The spinless Salpeter equation for a particle of mass 1 in the exponential well

In the continuum in three dimensions (ħ = c = 1), H = √(p² + 1) + V(r), with V = −1.6e^(−0.4r). Bound the lowest level E for ℓ = 0 and 1. Gaps are relative to the binding energy below 1.

Bounds are rounded outwards (lower ones down, upper ones up). Gaps and other percentages come from the printed numbers.

Two local substitutes for the root give lower bounds. One is Herbst's inequality, which in the sector ℓ is |p| ≥ C/r with C = 2Γ(ℓ/2 + 1)²/Γ(ℓ/2 + ½)². It's applied after √(p² + 1) ≥ s|p| + √(1 − s²) for any s in [0, 1]. The other uses that the square root is operator monotone: for any φ(r), 1 + p² ≥ M = 1 + φ′ + (2ℓ + 2)φ/r − φ², so H ≥ V + √M if M ≥ 0. From above, the root lies below each tangent (1 + p² + μ²)/(2μ), which gives a Schrödinger operator, and Ritz's method can take it exactly in momentum space. All bounds are proved in interval arithmetic. Brackets show the gap to the best bound on the other side.

For ℓ = 0, where the binding energy is about 0.584 (uncertified):
- With C = 2/π and s = 0.58, V + 0.58C/r ≥ −0.7061, with its minimum at r ≈ 0.91, and the mass adds about 0.8146, so E ≥ 0.108 (53%).
- φ = r e^(−0.5r) gives M = 1 + 3e^(−0.5r) − 0.5r e^(−0.5r) − r²e^(−r) and E ≥ 0.368 (8.3%), tightest at r ≈ 1.7.
- φ = 0.54r e^(−0.5r) + 0.91r/(2 + r) gives M = 1 + 2.73/(2 + r) + 1.62e^(−0.5r) − 0.27r e^(−0.5r) − 0.91r/(2 + r)² − 0.8281r²/(2 + r)² − 0.9828r²e^(−0.5r)/(2 + r) − 0.2916r²e^(−r) and E ≥ 0.393 (4.0%), tightest at r ≈ 2.2.
- The best φ solves a Klein–Gordon problem: a validated node count shows 1 + p² ≥ max(0.4118 − V, 0)², so E ≥ 0.4118 (0.80%).
- The nonrelativistic tangent μ = 1 adds 1 to the level of p²/2 + V, at most −0.52992, so E ≤ 0.4701 (10%).
- The tangent μ = 1.28 adds about 1.03063 to the level of p²/2.56 + V, at most −0.59260, so E ≤ 0.4381 (4.5%).
- The radial function e^(−0.88r) has ⟨V⟩ = −85184/98415 ≈ −0.86556 and ⟨p²⟩ = 0.7744, so Jensen's inequality would put its kinetic term below 1.33207. Its momentum density, ∝ p²/(p² + 0.7744)⁴, gives about 1.29025, so E ≤ 0.4247 (2.2%).
- Polynomials of 4, 6 and 8 terms times e^(−1.2r) give E ≤ 0.416475, 0.416465 and 0.416464 (0.8 s).
So 0.4118 ≤ E ≤ 0.416464, a gap of 0.80%. The last Ritz step gained under 0.1% of that.

For ℓ = 1, where the binding energy is about 0.271 (uncertified):
- With C = π/2 and s = 0.66, V + 0.66C/r ≥ −0.2031, with its minimum at r ≈ 1.8, and the mass adds about 0.7513, so E ≥ 0.548 (67%).
- φ = 0.74 gives M = 2.96/r + 0.4524 and E ≥ 0.669 (22%), tightest at r ≈ 1.8 and ∞.
- φ = 0.4 + 0.289r e^(−0.2r) gives M = 1.6/r + 0.84 + 1.445e^(−0.2r) − 0.289r e^(−0.2r) − 0.083521r²e^(−0.4r) and E ≥ 0.718 (4.3%), tightest at r ≈ 1.7 and 5.7.
- The best φ gives E ≥ 0.7273 (0.84%).
- The nonrelativistic tangent μ = 1 adds 1 to the level of p²/2 + V, at most −0.21718, so E ≤ 0.7829 (21%).
- The tangent μ = 1.31 adds about 1.03668 to the level of p²/2.62 + V, at most −0.28959, so E ≤ 0.7471 (7.3%).
- The radial function r e^(−0.9r) has ⟨V⟩ = −472392/805255 ≈ −0.58664 and ⟨p²⟩ = 0.81, so Jensen's inequality would put its kinetic term below 1.34537. Its momentum density, ∝ p⁴/(p² + 0.81)⁶, gives about 1.31848, so E ≤ 0.7319 (1.7%).
- Polynomials of 4, 6 and 8 terms times r e^(−1.5r) give E ≤ 0.729868, 0.729573 and 0.729568 (1.1 s).
So 0.7273 ≤ E ≤ 0.729568, a gap of 0.84%. The last Ritz step gained 0.22% of that.

The step from ℓ = 0 to ℓ = 1 is therefore between 0.3108 and 0.3178.